Charge transfer with four strictly correlated electrons on 7 sites of a square lattice

A finite lattice model has four electrons, at most one per site. The sites are A (1,0), B (0,1), C (1,1), D (5,0), E (5,1), F (6,1), G (5,2):

    A       D
  B C       E F
            G

The screened pair energy 120 exp(−r/3)/r is rounded to w = 86, 53, 31, 8, 7, 6, 5, 4, 3 at squared distances r² = 1, 2, 4, 16, 17, 20, 25, 26, 36. For 0 ≤ x ≤ 1 the mean occupations are ρ = A 0.5, B x, C 0.6, D 1 − x, E 0.8, F 0.4, G 0.7. A plan is a mixture of configurations (lists of occupied sites) with these means, and V(x) is the least mean repulsion of any plan.

The pair energies are
   B  C D  E  F  G
A 53 86 8  7  4  6
B    86 4  5  3  4
C       7  8  5  7
D         86 53 31
E            86 86
F               53

Lower bounds. For a potential u on the sites, let c be the least of repulsion minus summed u over the 35 configurations. Averaging over a plan gives V(x) ≥ c + Σ u_i ρ_i(x), a line of slope u_B − u_D. Each u below is optimal at the stated x, and a configuration that attains c is in brackets.
1. At x = 0, u = (38, 0, 39, 87, 150, 81, 61) has c = 163 − 275 = −112 (ABDE) and Σuρ = 324.5 − 87x, so V ≥ 212.5 − 87x.
2. At x = 1, u = (71, 68, 106, 0, 57, 19, 22) has c = 245 − 302 = −57 (ABCE) and Σuρ = 167.7 + 68x, so V ≥ 110.7 + 68x.
3. Lines 1 and 2 cross at x ≈ 0.66, where u = (3, 0, 38, 29, 95, 26, 29) has c = 158 − 124 = 34 (ABEF) and Σuρ = 160 − 29x, so V ≥ 194 − 29x.
4. Lines 1 and 3 cross at x ≈ 0.32, where u = (37, 0, 38, 63, 127, 58, 61) has c = 163 − 227 = −64 (ABDE) and Σuρ = 271.8 − 63x, so V ≥ 207.8 − 63x.
5. Lines 2 and 3 cross at x ≈ 0.86, where u = (5, 2, 40, 0, 57, 19, 22) has c = 158 − 83 = 75 (ABEF) and Σuρ = 95.1 + 2x, so V ≥ 170.1 + 2x.
6. Lines 1 and 4 cross at x ≈ 0.20, where u = (37, 0, 38, 86, 150, 81, 61) has c = 163 − 273 = −110 (ABDE) and Σuρ = 322.4 − 86x, so V ≥ 212.4 − 86x.
7. Lines 3 and 4 cross at x ≈ 0.41, where u = (5, 0, 38, 31, 95, 26, 29) has c = 163 − 131 = 32 (ABDE) and Σuρ = 163 − 31x, so V ≥ 195 − 31x.
8. Lines 3 and 5 cross at x ≈ 0.77, where u = (3, 0, 38, 20, 77, 17, 20) has c = 158 − 97 = 61 (ABEF) and Σuρ = 126.7 − 20x, so V ≥ 187.7 − 20x.

Upper bounds. At both ends, and wherever the highest line changes, a plan attains it:
x = 0: 0.4 ADEG + 0.2 CDEF + 0.2 CDFG + 0.1 ACDE + 0.1 CDEG costs 0.4·224 + 0.2·245 + 0.2·156 + 0.1·202 + 0.1·225 = 212.5.
Lines 1 and 6, x = 0.1: 0.3 ADEG + 0.2 CDEG + 0.2 CDFG + 0.1 ABDE + 0.1 ACEF + 0.1 CDEF costs 0.3·224 + 0.2·225 + 0.2·156 + 0.1·163 + 0.1·196 + 0.1·245 = 203.8.
Lines 6 and 4, x = 4.6/23 = 0.2: 0.3 CDEG + 0.2 ADEG + 0.2 CDFG + 0.1 ABDE + 0.1 ABEF + 0.1 ACEF costs 0.3·225 + 0.2·224 + 0.2·156 + 0.1·163 + 0.1·158 + 0.1·196 = 195.2.
Lines 4 and 7, x = 12.8/32 = 0.4: 0.3 CDEG + 0.2 ABEG + 0.2 CDFG + 0.1 ABDE + 0.1 ABEF + 0.1 ACEF costs 0.3·225 + 0.2·161 + 0.2·156 + 0.1·163 + 0.1·158 + 0.1·196 = 182.6.
Lines 7 and 3, x = 1/2 = 0.5: 0.3 ABEG + 0.2 CDEG + 0.2 CDFG + 0.1 ABEF + 0.1 ACEF + 0.1 BCDE costs 0.3·161 + 0.2·225 + 0.2·156 + 0.1·158 + 0.1·196 + 0.1·196 = 179.5.
Lines 3 and 8, x = 6.3/9 = 0.7: 0.4 ABEG + 0.2 CDFG + 0.1 ACEF + 0.1 BCDE + 0.1 BCEF + 0.1 BCEG costs 0.4·161 + 0.2·156 + 0.1·196 + 0.1·196 + 0.1·193 + 0.1·196 = 173.7.
Lines 8 and 5, x = 17.6/22 = 0.8: 0.4 ABEG + 0.2 BCEF + 0.1 ACEF + 0.1 BCDG + 0.1 BCEG + 0.1 CDFG costs 0.4·161 + 0.2·193 + 0.1·196 + 0.1·139 + 0.1·196 + 0.1·156 = 171.7.
Lines 5 and 2, x = 59.4/66 = 0.9: 0.3 ABEG + 0.2 BCEF + 0.2 BCEG + 0.1 ABFG + 0.1 ACEF + 0.1 BCDG costs 0.3·161 + 0.2·193 + 0.2·196 + 0.1·123 + 0.1·196 + 0.1·139 = 171.9.
x = 1: 0.3 BCEG + 0.2 ABEG + 0.2 ABFG + 0.2 BCEF + 0.1 ABCE costs 0.3·196 + 0.2·161 + 0.2·123 + 0.2·193 + 0.1·245 = 178.7.
Mixing neighbouring plans attains it in between, so V is exact throughout. Its greatest sag below its end-to-end chord is 16.38, and relative to that the largest gap was 120% with 2 lines, 18% with 3, 17% with 4 and 3.9% with 5 to 7.

At a kink two potentials are optimal, so their difference stops a combination of counts n from fluctuating:
x | slope | in every optimal plan
0.1 | −87 → −86 | n(ACD) = 2
0.2 | −86 → −63 | n(DEF) = 2
0.4 | −63 → −31 | n(BC) = 1
0.5 | −31 → −29 | n(AD) = 1
0.7 | −29 → −20 | n(ABC) − n(E) = 1
0.8 | −20 → 2 | n(DE) = 1
0.9 | 2 → 68 | n(ABC) = 2
For any bias b between 2 and 68, V(x) − bx is least at x = 0.9.